Handy–Bessis bounds for a superconducting island with Josephson energy −5 cos φ + 0.8 cos 4φ

A superconducting island has H = 4n² + V in units of its charging energy e²/2C, with V = −5 cos φ + 0.8 cos 4φ. The phase φ has period 2π, and n = −i d/dφ counts Cooper pairs, with no cut-off. V has local minima of −4.73 at φ ≈ ±0.548; a local maximum of −4.20 at φ = 0; a local maximum of 5.80 at φ = π. Bound the lowest level, E₀.

Bounds, including derived ones, are rounded outwards (lower ones down, upper ones up). Widths come from the printed numbers.

The lowest state has no node, so cₜ = ∫ψ cos tφ dφ are the moments of a positive measure. For a test function h, (H − E)h = R with
  R = −4h″ + (−5 cos φ + 0.8 cos 4φ − E)h.
At E = E₀, ∫Rψ dφ = 0. Taking h = cos tφ gives
  0.4cₜ₊₄ − 2.5cₜ₊₁ + [4t² − E]cₜ − 2.5cₜ₋₁ + 0.4cₜ₋₄ = 0
With c₀ = 1, in terms of E, c₁, c₂ and c₃,
  c₄ = 1.25E + 6.25c₁
  c₅ = 6.25 − 10c₁ + 2.5Ec₁ + 6.25c₂ − c₃
  c₆ = 6.25c₁ − 41c₂ + 2.5Ec₂ + 6.25c₃
  c₇ = (125E + 609c₁ + 100c₂ − 1440c₃ + 40Ec₃)/16
  c₈ = (609 − 3200E + 50E² − 17000c₁ + 500Ec₁ + 625c₂)/16

Their Toeplitz matrix must be positive. Where that fails, some h has R > 0, which the integral above forbids at E₀. At E = −3,
  h = 13 + 10 cos φ + cos 2φ
  h″ = −10 cos φ − 4 cos 2φ
  R = 14 + 2.5 cos φ − 5.6 cos 2φ + 1.5 cos 3φ + 10.4 cos 4φ + 4 cos 5φ + 0.4 cos 6φ
R is positive, with minimum 0.46 at φ ≈ ±0.697. As h > 0 too, the local energy E + R/h exceeds E, and E₀ > −3 (Barta).
At E = −2.16,
  h = 2691 + 2310 cos φ + 310.6 cos 2φ − 6 cos 3φ − 33 cos 4φ − 10 cos 5φ − cos 6φ
  h″ = −2310 cos φ − 1242.4 cos 2φ + 54 cos 3φ + 528 cos 4φ + 250 cos 5φ + 36 cos 6φ
  R = 24.36 − 8.3 cos φ + 4.336 cos 2φ + 1.04 cos 3φ + 9.52 cos 4φ − 12.6 cos 5φ + 3.08 cos 6φ + 0.1 cos 7φ − 13.2 cos 8φ − 4 cos 9φ − 0.4 cos 10φ
R is positive, with minimum 1.2 at φ ≈ ±0.787. Also h > 0, so E₀ > −2.16.
At E = −1,
  h = −8 − 10 cos φ − cos 2φ
  h″ = 10 cos φ + 4 cos 2φ
  R = 17 − 7.5 cos φ + 7.6 cos 2φ − 1.5 cos 3φ − 6.4 cos 4φ − 4 cos 5φ − 0.4 cos 6φ
R is positive, with minimum 1.5 at φ ≈ ±1.42. Here h changes sign at φ ≈ ±2.57. Kept only where h < 0, so that hR < 0, the test function is a trial state of energy below E, so E₀ < −1.
At E = −2.148,
  h = −2680 − 2307 cos φ − 310 cos 2φ + 6.3 cos 3φ + 33 cos 4φ + 10 cos 5φ + cos 6φ
  h″ = 2307 cos φ + 1240 cos 2φ − 56.7 cos 3φ − 528 cos 4φ − 250 cos 5φ − 36 cos 6φ
  R = 24.06 − 1.916 cos φ + 2.27 cos 2φ + 10.0324 cos 3φ − 1.866 cos 4φ + 13.68 cos 5φ − 2.852 cos 6φ + 0.02 cos 7φ + 13.2 cos 8φ + 4 cos 9φ + 0.4 cos 10φ
R is positive, with minimum 4.2 at φ ≈ ±1.90. Here h < 0, so the local energy E + R/h is below E, and E₀ < −2.148.
The table has the best bounds found as more moments are used, each with an exactly checked h. Diagonalization guides the search for E. The interval's width is relative to the first excitation energy, E₁ − E₀ ≈ 5.61.

moments up to | largest parity block | E₀ | width | seconds
harmonic 4 | 3 | [−4.8, 5.9] | 1.9 | 0.06
harmonic 6 | 4 | [−2.9, −1.4] | 0.27 | 0.03
harmonic 8 | 5 | [−2.39, −1.88] | 0.091 | 0.04
harmonic 10 | 6 | [−2.1585, −2.1502] | 0.0015 | 0.05
harmonic 12 | 7 | [−2.1553, −2.1533] | 3.6×10⁻⁴ | 0.05
harmonic 14 | 8 | [−2.154333, −2.154320] | 2.3×10⁻⁶ | 0.07
harmonic 16 | 9 | [−2.1543275, −2.1543251] | 4.3×10⁻⁷ | 0.08
harmonic 20 | 11 | [−2.15432630, −2.15432629] | 1.8×10⁻⁹ | 0.1

E₀ is concave in the coefficient of cos 4φ in V, with slope ⟨cos 4φ⟩. The same method gives E₀ ≥ −2.1535726 at 0.7 and E₀ ≥ −2.1552508 at 0.9. The chords to E₀ ≤ −2.15432629 at 0.8 put ⟨cos 4φ⟩ in [−0.0093, −0.0075], and diagonalization gives −0.0084.

Perturbation theory about the free island multiplies its lowest state by 1 + h₁ + h₂ + …, with
  h₁ = (100 cos φ − cos 4φ)/80
  h₂ = (90000 cos 2φ − 6800 cos 3φ − 2448 cos 5φ + 9 cos 8φ)/460800
Its energy term vanishes at order 3. Its partial sums, of the terms as rounded, compare with the best bounds on E₀ as follows.

order | energy term | sum | (sum − nearer bound)/(E₁ − E₀)
0 and 1 | 0 | 0 | 0.38
2 | −3.13 | −3.130 | −0.17
4 | ≈ 2.135 | −0.995 | 0.21
5 | 4375/294912 ≈ 0.015 | −0.980 | 0.21
6 | ≈ −3.071 | −4.051 | −0.34

Let E* be the lowest level for V = −2.5 cos φ + 0.8 cos 4φ. With test functions h,
  R = −4h″ + (−2.5 cos φ + 0.8 cos 4φ − E)h
  0.4cₜ₊₄ − 1.25cₜ₊₁ + [4t² − E]cₜ − 1.25cₜ₋₁ + 0.4cₜ₋₄ = 0
  c₄ = 1.25E + 3.125c₁
  c₅ = 3.125 − 10c₁ + 2.5Ec₁ + 3.125c₂ − c₃
  c₆ = 3.125c₁ − 41c₂ + 2.5Ec₂ + 3.125c₃
At E = −0.9,
  h = 66 + 31 cos φ + 2.5 cos 2φ − cos 4φ
  h″ = −31 cos φ − 10 cos 2φ + 16 cos 4φ
  R = 20.25 − 16.225 cos φ + 4.5 cos 2φ + 10.525 cos 3φ − 12.1 cos 4φ + 13.65 cos 5φ + cos 6φ − 0.4 cos 8φ
R is positive, with minimum 0.47 at φ ≈ ±0.629. Also h > 0, so E* > −0.9.
At E = −0.68,
  h = −8625 − 4700 cos φ − 342 cos 2φ + 43.3 cos 3φ + 108 cos 4φ + 20 cos 5φ + cos 6φ
  h″ = 4700 cos φ + 1368 cos 2φ − 389.7 cos 3φ − 1728 cos 4φ − 500 cos 5φ − 36 cos 6φ
  R = 53.2 + 19.32 cos φ − 20.085 cos 2φ + 0.744 cos 3φ + 6.315 cos 4φ − 2.65 cos 5φ − 17.12 cos 6φ + 16.07 cos 7φ + 43.2 cos 8φ + 8 cos 9φ + 0.4 cos 10φ
R is positive, with minimum 3.9 at φ ≈ ±0.375. Here h < 0, so the local energy E + R/h is below E, and E* < −0.68.
Moments up to harmonic 20 put E* in [−0.68585404, −0.68585402], and E* − E₀ in [1.46847225, 1.46847228].